Two-electron density-matrix bounds for the butatriene radical cation (H₂CCCCH₂⁺), (9e, 10o)

The model geometry is D2, with these bond lengths in Å: C1–C2, C3–C4 1.33; C2–C3 1.27; C1–H1, C1–H2, C4–H3, C4–H4 1.09. Angles: C1–C2–C3 180°, C2–C3–C4 180°, H1–C1–C2 121°. Dihedrals: H1–C1–C4–H3 −141°, H2–C1–C4–H3 39°. H is the Coulomb Hamiltonian of 9 electrons in the 10 natural orbitals of a ²B₂ CASSCF/def2-SVP solution, with 9 inner orbitals (4 a, 3 b₁, 1 b₂, 1 b₃) kept full. This finite model is defined by its integrals in double precision, and its lower bounds say nothing about the continuum.

Orbitals (D2 labels; main atomic weights):
1 (a): σ(C1–C2, C3–C4); C1/C4 2p 41%, C2/C3 2p 29%
2 (b₁): σ(C1–C2, C3–C4); C1/C4 2p 38%, C2/C3 2p 30%, C2/C3 2s 22%
3 (b₂): π(C2–C3); C2/C3 2p 82%, C1/C4 2p 16%
4 (b₃): π(C–C); C2/C3 2p 74%, C1/C4 2p 26%
5 (b₂): nonbonding; C1/C4 2p 55%, C2/C3 2p 42%
6 (b₃): π*(C1–C2, C3–C4); C1/C4 2p 70%, C2/C3 2p 28%
7 (b₃): π*(C2–C3); C2/C3 2p 91%
8 (b₂): π*(C–C); C2/C3 2p 70%, C1/C4 2p 27%
9 (b₁): σ*(C–C); C2/C3 2s 38%, C1/C4 2p 29%, C1/C4 2s 21%
10 (a): σ*(C1–C2, C3–C4); C2/C3 2s 30%, C1/C4 2p 27%, C1/C4 2s 21%

The determinant Φ with occupations |2222100000⟩ and unpaired spins up lies at −153.2758 hartree. E is H's lowest doublet eigenvalue, in millihartree (mEh) from there, and −E will be called the correlation energy. How closely does each positivity condition bound E, and what does it forbid?

Energy bounds are rounded outwards (lower ones down, upper ones up). The gaps and percentages that follow come from the printed numbers, and are rounded down where marked ≥.

⟨H⟩ is linear in the one- and two-electron density matrices (the moments), so its minimum under conditions that every state obeys is a lower bound, here certified in interval arithmetic. The minimizing moments are called the optimum. With annihilators a, occupations n = a†a and their total N, ⟨B†B⟩ ≥ 0 for any linear combination B of monomials aa (D), a†a† (Q) or a†a (G). For aaa (T1) or a†aa (T2), the three-electron terms cancel in ⟨B†B + BB†⟩ ≥ 0. With S_z = S = 1/2, the sum rules are ⟨X(N↑ − 5)⟩ = ⟨X(N↓ − 4)⟩ = ⟨XS₊⟩ = 0 for X = 1 or a†a. They fix 10 ↑↑, 20 ↑↓ and 6 ↓↓ electron pairs, and 10, 30 and 15 hole pairs. The 1,904 distinct moments fill blocks of these sizes.
operators | A | B₁ | B₂ | B₃
D, Q, ΔS_z = 0 | 26 | 26 | 24 | 24
D, Q, ΔS_z = ±1 | 8 | 13 | 12 | 12
G, ΔS_z = 0 | 52 | 52 | 48 | 48
G, ΔS_z = ±1 | 26 | 26 | 24 | 24
T1, ΔS_z = ±1/2 | 114 | 114 | 111 | 111
T1, ΔS_z = ±3/2 | 32 | 32 | 28 | 28
T2, ΔS_z = ±1/2 | 362 | 362 | 363 | 363
T2, ΔS_z = ±3/2 | 114 | 114 | 111 | 111

H couples Φ by V = 59 mEh to a function with occupations |2221110000⟩ that lies Δ = 404 above it, so those two alone reach about Δ/2 − √(V² + Δ²/4) = −8.4. Full CI (6,940 ²B₂ functions) gives a state Ψ with the leading weights |2222100000⟩ 0.881, |2221110000⟩ 0.012, |2202102000⟩ 0.010, |2211210000⟩ 0.0096, |2220120000⟩ 0.0084, |2211101100⟩ 0.0064 and occupations 1.983, 1.983, 1.918, 1.913, 0.997, 0.081, 0.057, 0.036, 0.017, 0.016. Ψ proves E ≤ −140.164 and is numerically exact, so a lower bound's gap to that is its own slack. Among cheaper upper bounds, CISD (176 functions) gives −128.6, CISDT (995 functions) gives −133.7 and CISDTQ (2,950 functions) gives −139.86, with excitations counted by orbital occupations.

In the ladder, Pauli caps each spin orbital at one electron. An eigenvalue is the least value of a condition's mean square over B with coefficients of norm 1, and the last column has those below −10⁻⁵ of the next two conditions, at each optimum.
conditions | E ≥ | gap | gap over −E | seconds | eigenvalues
D | −8343 | 8202.836 | 5852% | 2.1 | Q −3.5, G −16
D+Pauli | −4844 | 4703.836 | 3356% | 2.0 | Q −1.0, G −6.6
DQ | −2241 | 2100.836 | 1499% | 2.0 | G −3.4, T1 −0.50
DG | −174.3 | 34.136 | 24% | 2.2 | Q −0.040, T1 −0.040
DQG | −168.0 | 27.836 | 20% | 2.6 | T1 −0.017, T2 −0.028
DQG+T1 | −152.79 | 12.626 | 9.0% | 5.4 | T2 −0.0091
DQG+T2 | −141.772 | 1.608 | 1.1% | 42 | T1 −0.00038
DQG+T1+T2 | −141.754 | 1.590 | 1.1% | 46 | –

D alone lets orbital 2 [σ(C1–C2, C3–C4)] hold 4.49 electrons, and Pauli closes 43% of the D gap.

The D+Pauli optimum violates Q, for example on orbitals 2 [σ(C1–C2, C3–C4)] and 4 [π(C–C)]. For B = a†₂↑a†₄↑, B†B = (1−n₂↑)(1−n₄↑) = 1 − n₂↑ − n₄↑ + n₂↑n₄↑ has the mean 0.001 in Ψ, but −0.904 in that optimum. In all, Q closes 55% of the D+Pauli gap. Imposing this inequality alone gives E ≥ −4831, or 0.5% of the gain from Q. All of Q on these 2 orbitals gives E ≥ −4804, or 1.5% of that gain.

The DQ optimum violates G, for example on orbitals 6 [π*(C1–C2, C3–C4)] and 8 [π*(C–C)]. For B = a†₆↑a₈↑, B†B = (1−n₆↑)n₈↑ = n₈↑ − n₆↑n₈↑ has the mean 0.019 in Ψ, but −1.040 in that optimum. In all, G closes 99% of the DQ gap. Imposing this inequality alone gains next to nothing. All of G on these 2 orbitals gains next to nothing.

The DG optimum violates Q, for example on orbitals 2 [σ(C1–C2, C3–C4)], 3 [π(C2–C3)] and 7 [π*(C2–C3)]. Take B₁ = a†₇↑a†₇↓, B₂ = a†₃↑a†₃↓ and B₃ = a†₂↑a†₂↓.
rounded mean of | Ψ | DG
B₁†B₁ = (1−n₇↑)(1−n₇↓) = 1 − n₇↑ − n₇↓ + n₇↑n₇↓ | 0.959 | 0.953
B₂†B₂ = (1−n₃↑)(1−n₃↓) = 1 − n₃↑ − n₃↓ + n₃↑n₃↓ | 0.017 | 0.018
B₃†B₃ = (1−n₂↑)(1−n₂↓) = 1 − n₂↑ − n₂↓ + n₂↑n₂↓ | 0.002 | 0.007
B₁†B₂ = a₇↓a₇↑a†₃↑a†₃↓ = a†₃↑a†₃↓a₇↓a₇↑ | −0.103 | −0.116
B₁†B₃ = a₇↓a₇↑a†₂↑a†₂↓ = a†₂↑a†₂↓a₇↓a₇↑ | −0.018 | −0.065
B₂†B₃ = a₃↓a₃↑a†₂↑a†₂↓ = a†₂↑a†₂↓a₃↓a₃↑ | 0.003 | −0.003
For B = B₁ + 4B₂ + 4B₃, the last column gives ⟨B†B⟩ = 0.953 + 16×0.018 + 16×0.007 − 8×0.116 − 8×0.065 − 32×0.003 = −0.191, against 0.391 in Ψ. In all, Q closes 18% of the DG gap. Imposing this 3×3 block alone gains next to nothing. All of Q on these 3 orbitals gains next to nothing.

The DQG optimum violates T1, for example on orbitals 3 [π(C2–C3)], 4 [π(C–C)], 5 [nonbonding], 7 [π*(C2–C3)] and 8 [π*(C–C)]. Take B₁ = a₇↑a₅↑a₄↑ and B₂ = a₈↑a₅↑a₃↑ (braces are anticommutators).
rounded mean of | Ψ | DQG
{B₁†, B₁} = n₄↑n₅↑n₇↑ + (1−n₄↑)(1−n₅↑)(1−n₇↑) = 1 − n₄↑ − n₅↑ − n₇↑ + n₄↑n₅↑ + n₄↑n₇↑ + n₅↑n₇↑ | 0.019 | 0.026
{B₂†, B₂} = n₃↑n₅↑n₈↑ + (1−n₃↑)(1−n₅↑)(1−n₈↑) | 0.008 | 0.004
{B₁†, B₂} = [n₅↑ + (1−n₅↑)]a†₄↑a†₇↑a₈↑a₃↑ = a†₄↑a†₇↑a₈↑a₃↑ | −0.009 | −0.018
In the last column the cross term's size exceeds the Cauchy–Schwarz limit √(0.026×0.004) = 0.010. For B = B₁ + 2B₂, ⟨B†B + BB†⟩ = 0.026 + 4×0.004 − 4×0.018 = −0.030, against 0.015 in Ψ. In all, T1 closes 55% of the DQG gap. Imposing this 2×2 block alone gains next to nothing. All of T1 on these 5 orbitals gives E ≥ −167.3, or 4.6% of the gain from T1.

The DQG optimum violates T2, for example on orbitals 3 [π(C2–C3)], 5 [nonbonding] and 7 [π*(C2–C3)]. Take B₁ = a†₅↓a₇↑a₃↑ and B₂ = a†₅↓a₇↑a₅↑.
rounded mean of | Ψ | DQG
{B₁†, B₁} = n₃↑(1−n₅↓)n₇↑ + (1−n₃↑)n₅↓(1−n₇↑) = n₅↓ − n₃↑n₅↓ + n₃↑n₇↑ − n₅↓n₇↑ | 0.0148 | 0.0193
{B₂†, B₂} = n₅↑(1−n₅↓)n₇↑ + (1−n₅↑)n₅↓(1−n₇↑) | 0.0289 | 0.0181
{B₁†, B₂} = [(1−n₅↓)n₇↑ − n₅↓(1−n₇↑)]a†₃↑a₅↑ = −(n₅↓ − n₇↑)a†₃↑a₅↑ | −0.0171 | −0.0227
In the last column the cross term's size exceeds the Cauchy–Schwarz limit √(0.0193×0.0181) = 0.0187. For B = B₁ + B₂, ⟨B†B + BB†⟩ = 0.0193 + 0.0181 − 2×0.0227 = −0.0080, against 0.0095 in Ψ. In all, T2 closes 94% of the DQG gap. Imposing this 2×2 block alone gains next to nothing. All of T2 on these 3 orbitals gains next to nothing.

The DQG+T1 optimum violates T2, for example on orbitals 1, 2 [σ(C1–C2, C3–C4)], 3 [π(C2–C3)], 9 [σ*(C–C)] and 10 [σ*(C1–C2, C3–C4)]. Take B₁ = a†₁₀↑a₉↓a₃↓, B₂ = a†₉↑a₁₀↓a₃↓, B₃ = a†₁↑a₃↓a₂↓ and B₄ = a†₂↑a₃↓a₁↓.
rounded mean of | Ψ | DQG+T1
{B₁†, B₁} = n₃↓n₉↓(1−n₁₀↑) + (1−n₃↓)(1−n₉↓)n₁₀↑ = n₁₀↑ + n₃↓n₉↓ − n₃↓n₁₀↑ − n₉↓n₁₀↑ | 0.00747 | 0.00676
{B₂†, B₂} = n₃↓(1−n₉↑)n₁₀↓ + (1−n₃↓)n₉↑(1−n₁₀↓) | 0.00697 | 0.00672
{B₃†, B₃} = (1−n₁↑)n₂↓n₃↓ + n₁↑(1−n₂↓)(1−n₃↓) | 0.00527 | 0.00495
{B₄†, B₄} = n₁↓(1−n₂↑)n₃↓ + (1−n₁↓)n₂↑(1−n₃↓) | 0.00531 | 0.00469
{B₁†, B₂} = −[n₃↓ + (1−n₃↓)]a†₉↑a†₉↓a₁₀↓a₁₀↑ = −a†₉↑a†₉↓a₁₀↓a₁₀↑ | −0.00178 | −0.00219
{B₁†, B₃} = −[n₃↓ + (1−n₃↓)]a†₁↑a†₉↓a₁₀↑a₂↓ = −a†₁↑a†₉↓a₁₀↑a₂↓ | −0.00215 | −0.00221
{B₁†, B₄} = −[n₃↓ + (1−n₃↓)]a†₂↑a†₉↓a₁₀↑a₁↓ = −a†₂↑a†₉↓a₁₀↑a₁↓ | −0.00110 | −0.00135
{B₂†, B₃} = −[n₃↓ + (1−n₃↓)]a†₁↑a†₁₀↓a₉↑a₂↓ = −a†₁↑a†₁₀↓a₉↑a₂↓ | −0.00113 | −0.00131
{B₂†, B₄} = −[n₃↓ + (1−n₃↓)]a†₂↑a†₁₀↓a₉↑a₁↓ = −a†₂↑a†₁₀↓a₉↑a₁↓ | −0.00213 | −0.00229
{B₃†, B₄} = −[n₃↓ + (1−n₃↓)]a†₂↑a†₂↓a₁↓a₁↑ = −a†₂↑a†₂↓a₁↓a₁↑ | −0.00206 | −0.00259
For B = 2B₁ + 2B₂ + 3B₃ + 3B₄, the last column gives ⟨B†B + BB†⟩ = 4×0.00676 + 4×0.00672 + 9×0.00495 + 9×0.00469 − 8×0.00219 − 12×0.00221 − 12×0.00135 − 12×0.00131 − 12×0.00229 − 18×0.00259 = −0.00938, against 0.02354 in Ψ. In all, T2 closes 87% of the DQG+T1 gap. Imposing this 4×4 block alone gains next to nothing. All of T2 on these 5 orbitals gains next to nothing.

The optima's moments, here and above, are uncertified. In this selection, n with no arrow counts both spins, and S is an orbital's spin.
rounded mean of | Ψ | DQG+T1+T2 | DQG+T1 | DQG | DQ
n₁ | 1.983 | 1.982 | 1.977 | 1.975 | 0.999
n₂ | 1.983 | 1.982 | 1.977 | 1.974 | 0.999
n₃ | 1.918 | 1.913 | 1.894 | 1.869 | 1.026
n₄ | 1.913 | 1.909 | 1.904 | 1.901 | 1.019
n₅ | 0.997 | 0.998 | 1.002 | 1.013 | 0.998
n₆ | 0.081 | 0.084 | 0.103 | 0.107 | 1.008
n₇ | 0.057 | 0.060 | 0.067 | 0.072 | 0.946
n₈ | 0.036 | 0.037 | 0.040 | 0.046 | 0.932
n₉ | 0.017 | 0.018 | 0.019 | 0.024 | 0.542
n₁₀ | 0.016 | 0.017 | 0.017 | 0.020 | 0.532
a†₇↑a†₇↓a₃↓a₃↑ | −0.103 | −0.104 | −0.109 | −0.112 | 0.028
a†₆↑a†₆↓a₄↓a₄↑ | −0.090 | −0.091 | −0.093 | −0.095 | −0.805
a†₈↑a†₈↓a₄↓a₄↑ | −0.053 | −0.053 | −0.062 | −0.074 | 0.575
S₃·S₄ | −0.011 | −0.011 | −0.012 | −0.010 | 0.104
S₃·S₇ | −0.009 | −0.008 | −0.009 | −0.007 | −0.082

So −141.754 ≤ E ≤ −140.164. CISD provably holds at least 128.6/168.0 ≥ 76.5% of the correlation energy by DQG, and 128.6/141.754 ≥ 90.7% by DQG+T1+T2.